A local energy with a node for a quartic-plus-sextic potential on the line

(a) A particle on the line has H = −d²/dx² + V with V = 9x⁶ + x⁴/2 (ħ²/2m = 1). E₀ < E₁ < … are its levels among odd states. Bound the excited level E₁.
(b) As in (a), with V = 9x⁶ + x⁴.

Bounds are rounded outwards (lower ones down, upper ones up). Gaps and percentages come from the rounded numbers as printed.

(a) Writing ψ = xf(|x|) makes f a radial function in 3 dimensions, with ∇²f = f″ + 2f′/x and weight x². Below, x stands for |x|.

Let ξ = P exp(−∫W dx) have one node in x > 0. States that vanish at ξ's node form a subspace of codimension one, on which Barta's argument works on each side, so E₁ ≥ inf U with U = Hξ/ξ = V + div W − W² + (2WP′ − ∇²P)/P and div W = W′ + 2W/x. W is chosen to cancel the pole, and primes mean d/dx.

Take P = x² − 1/3 and W = 9x/2. Then
  2WP′ − ∇²P = 18x² − 6 = 18(x² − 1/3)
  V + div W − W² = 9x⁶ + x⁴/2 − 81x²/4 + 27/2
  U = 9x⁶ + x⁴/2 − 81x²/4 + 63/2
  U − 161/8 = 9x⁶ + x⁴/2 − 81x²/4 + 91/8 = (x² − 5/6)²(9x² + 27/2) + 2(x² − 1)² ≥ 0
so E₁ ≥ 161/8 > 20.1.

Upper bound. The eigenvalues of H on any two-dimensional subspace, its Ritz values, lie above E₀ and E₁ in turn. Take φ = e^(−5x²/2) and the orthogonal χ = (x² − 3/10)φ. Matrix elements are taken as (g, Hh) = ∫(g′h′ + Vgh). Averaging over the normalized φ², ⟨xⁿ⁺²⟩/⟨xⁿ⟩ = (n + 3)/10, so ⟨x²⟩ = 3/10, ⟨x⁴⟩ = 3/20, ⟨x⁶⟩ = 21/200, ⟨x⁸⟩ = 189/2000 and ⟨x¹⁰⟩ = 2079/20000. Then
  (φ, Hφ) = ⟨9x⁶ + x⁴/2 + 25x²⟩ = 189/200 + 3/40 + 15/2 = 213/25
  (φ, Hχ) = ⟨9x⁸ − 11x⁶/5 + 497x⁴/20 − 35x²/2⟩ = 1701/2000 − 231/1000 + 1491/400 − 21/4 = −903/1000
  (χ, Hχ) = ⟨9x¹⁰ − 49x⁸/10 + 2551x⁶/100 − 6991x⁴/200 + 49x²/4⟩ = 18711/20000 − 9261/20000 + 53571/20000 − 20973/4000 + 147/40 = 3957/2500
  ‖χ‖² = ⟨x⁴ − 3x²/5 + 9/100⟩ = 3/20 − 9/50 + 9/100 = 3/50
The Ritz values solve (E − 213/25)(E − 1319/50) = 271803/20000, so E₀ ≤ 349/20 − √((893/100)² + 271803/20000) < 7.8 and E₁ ≤ 349/20 + √((893/100)² + 271803/20000) < 27.2.

So 20.1 ≤ E₁ ≤ 27.2, a gap of 38% of the spacing E₁ − E₀ (18.5). Numerically (uncertified) E₁ ≈ 26.18. On the same scale the lower bound misses it by 33%, and the upper by 5.5%.

(b) Take P = x² − 1/3 and W = 9x/2. Then
  2WP′ − ∇²P = 18x² − 6 = 18(x² − 1/3)
  V + div W − W² = 9x⁶ + x⁴ − 81x²/4 + 27/2
  U = 9x⁶ + x⁴ − 81x²/4 + 63/2
  U − 61/3 = 9x⁶ + x⁴ − 81x²/4 + 67/6 = (x² − 5/6)²(9x² + 16) + x²/6 + 1/18 ≥ 0
so E₁ ≥ 61/3 > 20.33.

Take P = x² − 3/8 and W = 15x³/8 + 211x/64. Then
  2WP′ − ∇²P = 15x⁴/2 + 211x²/16 − 6 = (15x²/2 + 16)(x² − 3/8)
  V + div W − W² = 351x⁶/64 − 2909x⁴/256 − 6121x²/4096 + 633/64
  U = 351x⁶/64 − 2909x⁴/256 + 24599x²/4096 + 1657/64
  U − 207/8 = (351/64)x²(x² − 2909/2808)² + 2687x²/22464 + 1/64 ≥ 0
so E₁ ≥ 207/8 > 25.87.

Upper bound. Take φ = e^(−5x²/2) and the orthogonal χ = (x² − 3/10)φ. Averaging over the normalized φ², ⟨xⁿ⁺²⟩/⟨xⁿ⟩ = (n + 3)/10, so ⟨x²⟩ = 3/10, ⟨x⁴⟩ = 3/20, ⟨x⁶⟩ = 21/200, ⟨x⁸⟩ = 189/2000 and ⟨x¹⁰⟩ = 2079/20000. Then
  (φ, Hφ) = ⟨9x⁶ + x⁴ + 25x²⟩ = 189/200 + 3/20 + 15/2 = 1719/200
  (φ, Hχ) = ⟨9x⁸ − 17x⁶/10 + 247x⁴/10 − 35x²/2⟩ = 1701/2000 − 357/2000 + 741/200 − 21/4 = −873/1000
  (χ, Hχ) = ⟨9x¹⁰ − 22x⁸/5 + 2521x⁶/100 − 3491x⁴/100 + 49x²/4⟩ = 18711/20000 − 2079/5000 + 52941/20000 − 10473/2000 + 147/40 = 16053/10000
  ‖χ‖² = ⟨x⁴ − 3x²/5 + 9/100⟩ = 3/20 − 9/50 + 9/100 = 3/50
The Ritz values solve (E − 1719/200)(E − 5351/200) = 254043/20000, so E₀ ≤ 707/40 − √((227/25)² + 254043/20000) < 7.93 and E₁ ≤ 707/40 + √((227/25)² + 254043/20000) < 27.43.

So 25.87 ≤ E₁ ≤ 27.43, a gap of 8.3% of the spacing E₁ − E₀ (18.7). Numerically (uncertified) E₁ ≈ 26.478. On the same scale the lower bounds 20.33 and 25.87 miss it by 33% and 3.3%, and the upper by 5.1%.